Bosons with three-body repulsion on the three-leg ladder at filling 2

Each site of the infinite three-leg ladder (A sites on the middle leg, B sites on the outer two) holds any number of bosons, n = b†b. An A site (1/3 of all) has 2 middle bonds and 2 rung bonds, and a B site has 2 outer bonds and 1 rung bond.
H = −Σ_middle K_ij − Σ_outer K_ij − Σ_rung K_ij + Σ u_i, with K_ij = b_i†b_j + h.c. and u = −8n(n − 1) + 20n(n − 1)(n − 2).
Bound e, the lowest energy per site at mean density ⟨n⟩ = 2.

Bounds and percentage ranges are rounded outwards (lower ends down, upper ends up). Gaps and other percentages come from the printed numbers.

Anderson's bound writes H as a sum of overlapping cluster Hamiltonians h, each at least its lowest level. A chemical potential handles the density: replacing u by v = u − n shifts e by −2. Each h conserves N = Σ n, so small N can be diagonalized (levels at or near the minimum are rounded down, to certified floors). For the tail of large N, h is bounded by a sum of one-site floors, since ±K_ij ≤ n_i + n_j.
A middle bond has h = −K₁₂ + ¼(v₁ + v₂). On |2, 2⟩, |3, 1⟩, |4, 0⟩ (symmetrized) it is [−9, −2√3, 0; −2√3, 17, −2; 0, −2, 95]. For N = 0…4 the lowest levels are 0, −1.25, −5.328, −6.874, −9.4543. For whole n the floor is 5n³ − 17n² + 10.75n ≥ 20n − 46.5 on each end, so h ≥ 20N − 93, which is at least 7 from N = 5 on.
An outer bond has h = −K₁₂ + (1/3)(v₁ + v₂). On |2, 2⟩, |3, 1⟩, |4, 0⟩ (symmetrized) it is [−12, −2√3, 0; −2√3, 68/3, −2; 0, −2, 380/3]. For N = 0…4 the lowest levels are 0, −1.333, −6.667, −8.429, −12.3431. For whole n the floor is (20/3)n³ − (68/3)n² + (44/3)n ≥ 30n − 70 on each end, so h ≥ 30N − 140, which is at least 10 from N = 5 on.
A rung bond, from A to B, has h = −K₁₂ + ¼v₁ + (1/3)v₂. For N = 0…4 the lowest levels are 0, −1.293, −6.417, −7.768, −10.8946. For whole n the floor is 5n³ − 17n² + 10.75n ≥ 20n − 46.5 on A and (20/3)n³ − (68/3)n² + (44/3)n ≥ 20n − 48 on B, so h ≥ 20N − 94.5, which is at least 5.5 from N = 5 on.
So e ≥ 2 + 1/3 × (−9.4543) + 2/3 × (−12.3431) + 2/3 × (−10.8946) ≥ −16.644.

For the star of bonds around an A site, let h be 0.95u − 33.5n at the centre, plus the mean of 0.04u − 1.32n − K over its 2 middle neighbours, plus the mean of 0.08u − 2.52n − 1.04K over its 2 rung neighbours. For N = 0…14 the lowest levels are 0, −33.532, −82.244, −83.563, −85.462, −86.804, −88.673, −89.393, −90.375, −91.115, −92.0607, −91.076, −89.923, −87.773, −85.436. For whole n the floor is 19n³ − 64.6n² + 10.06n ≥ 6n − 98.28 on the centre, 0.4n³ − 1.36n² − 0.2n ≥ 6n − 20.96 on each of 2 tips and 0.8n³ − 2.72n² + 0.14n ≥ 6n − 20.46 on each of 2 tips, so h ≥ 6N − 181.12, which is at least −91.12 from N = 15 on.
For the star of bonds around a B site, let h be 0.89u − 31.56n at the centre, plus the mean of 0.07u − 1.89n − K over its 2 outer neighbours, plus 0.005u + 0.055n − 0.48K for its rung neighbour. For N = 0…12 the lowest levels are 0, −31.584, −77.392, −78.392, −79.899, −80.922, −82.398, −82.372, −82.4236, −81.956, −80.391, −78.365, −76.152. For whole n the floor is 17.8n³ − 60.52n² + 9.68n ≥ 3n − 86.32 on the centre, 0.7n³ − 2.38n² + 0.235n ≥ 3n − 10.815 on each of 2 tips and 0.1n³ − 0.34n² − 0.185n ≥ 3n − 11.925 on one tip, so h ≥ 3N − 119.875, which is at least −80.875 from N = 13 on.
The stars add up to H with u replaced by u − 34.71n, so e ≥ 69.42 + 1/3 × (−92.0607) + 2/3 × (−82.4236) ≥ −16.216.

Trial states bound e from above. The best Gutzwiller product of one-site states that was found has n = 2. On-site energy −16 and hopping 0 give e ≤ −16.000. Products of clusters of 2 sites, holding 1/2 of the middle bonds and 1/2 of the outer bonds, give −16.057. A pair gas starts from n = 2 everywhere, with energy −16. Exciting a bond to (|3, 1⟩ + |1, 3⟩)/√2 costs Δ = 104, with matrix element τ = 2√3 on middle, outer and rung bonds. Let ψ be the square root of a distribution that excites disjoint bonds with weight y² each, y = 0.033. As ψ ≥ 0 and no off-diagonal element of H is positive, other hops can be dropped, and a bond that is excited with probability w adds at most w(Δ − 2τ/y). The monomer–dimer recursion gives w ≥ 0.0010807, 0.0010831 and 0.0010819. With 1/3, 2/3 and 2/3 bonds per site that adds at most −0.1910, so e ≤ −16.191. Matrix-product states of bond dimension 2, 4, 8 and 12 give −16.059, −16.136, −16.191 and −16.192.

In the table, a cluster's bonds first have equal weights within a class, each with its share of its ends. Then each u, n and bond gets its own weight. The chemical potential is optimized for every entry. Sectors up to the listed N (lower for a row's smaller clusters) are certified one by one, on symmetric states, which hold the lowest level by Perron–Frobenius. Gaps from the reweighted bounds to −16.192 are relative to T = 0.386, the size of the hopping energy in the matrix-product state.
clusters | sites | N ≤ | states in the largest sector | e ≥ (equal) | e ≥ (reweighted) | gap | seconds
bonds | 2, 2, 2 | 24 | 25 | −16.643 | −16.634 | 115% | 0.4
4-rings | 4 | 12 | 231 | −16.341 | −16.341 | 39% | 0.2
stars | 5, 4 | 14 | 960 | −16.300 | −16.216 | 6.2% | 2
two 4-rings on one bond | 6, 6 | 17 | 13332 | −16.287 | −16.224 | 8.3% | 26
sections 2 sites long | 6 | 17 | 6666 | −16.309 | −16.309 | 30% | 1

Once averaged over the lattice's symmetries, a state has the same ⟨n⟩, ⟨u⟩ and ⟨K⟩ throughout each class, and reweighting exploits that. The optimum of the equally weighted stars has these uncertified averages:
part | averages | its best share of the class's u or K
α: 1 A site of degree 4 | ⟨n⟩ = 2.00, ⟨u⟩ = −15.45 | 0.95
β: 2 A sites of degree 1 | ⟨n⟩ = 2.00, ⟨u⟩ = −15.87 | 0.04
γ: 2 B sites of degree 1 | ⟨n⟩ = 2.00, ⟨u⟩ = −15.83 | 0.04
2 middle bonds α–β | ⟨K⟩ = 0.33 | 1.00
2 rung bonds α–γ | ⟨K⟩ = 0.39 | 0.52
δ: 1 B site of degree 3 | ⟨n⟩ = 2.00, ⟨u⟩ = −15.60 | 0.90
ε: 2 B sites of degree 1 | ⟨n⟩ = 2.00, ⟨u⟩ = −15.84 | 0.06
ζ: 1 A site of degree 1 | ⟨n⟩ = 2.00, ⟨u⟩ = −15.90 | 0.01
2 outer bonds δ–ε | ⟨K⟩ = 0.38 | 1.00
1 rung bond δ–ζ | ⟨K⟩ = 0.30 | 0.48
After reweighting, ⟨u⟩ = −15.71 on A sites, ⟨u⟩ = −15.78 on B sites, ⟨K⟩ = 0.28 on middle bonds, ⟨K⟩ = 0.28 on rung bonds and ⟨K⟩ = 0.27 on outer bonds. Leaving the weights of n, of u or of the bonds unoptimized gives −16.250, −16.298 or −16.222. With all weights free, also making equivalent sites agree on every P(n) up to n = 5 adds nothing visible. Thus −16.216 ≤ e ≤ −16.192, and the Gutzwiller bound is too high by 49% to 56% of T.

With the hopping scaled by s, using reweighted stars (the Gutzwiller bound stays at −16):
s | e ≥
1/4 | −16.013
1/2 | −16.051
3/4 | −16.118
5/4 | −16.348
3/2 | −16.516
2 | −16.971
As e is concave in s, the true hopping energy at s = 1 is at least (−16.348 + 16.192)/0.25 = −0.624 and at most (−16.192 + 16.118)/0.25 = −0.296.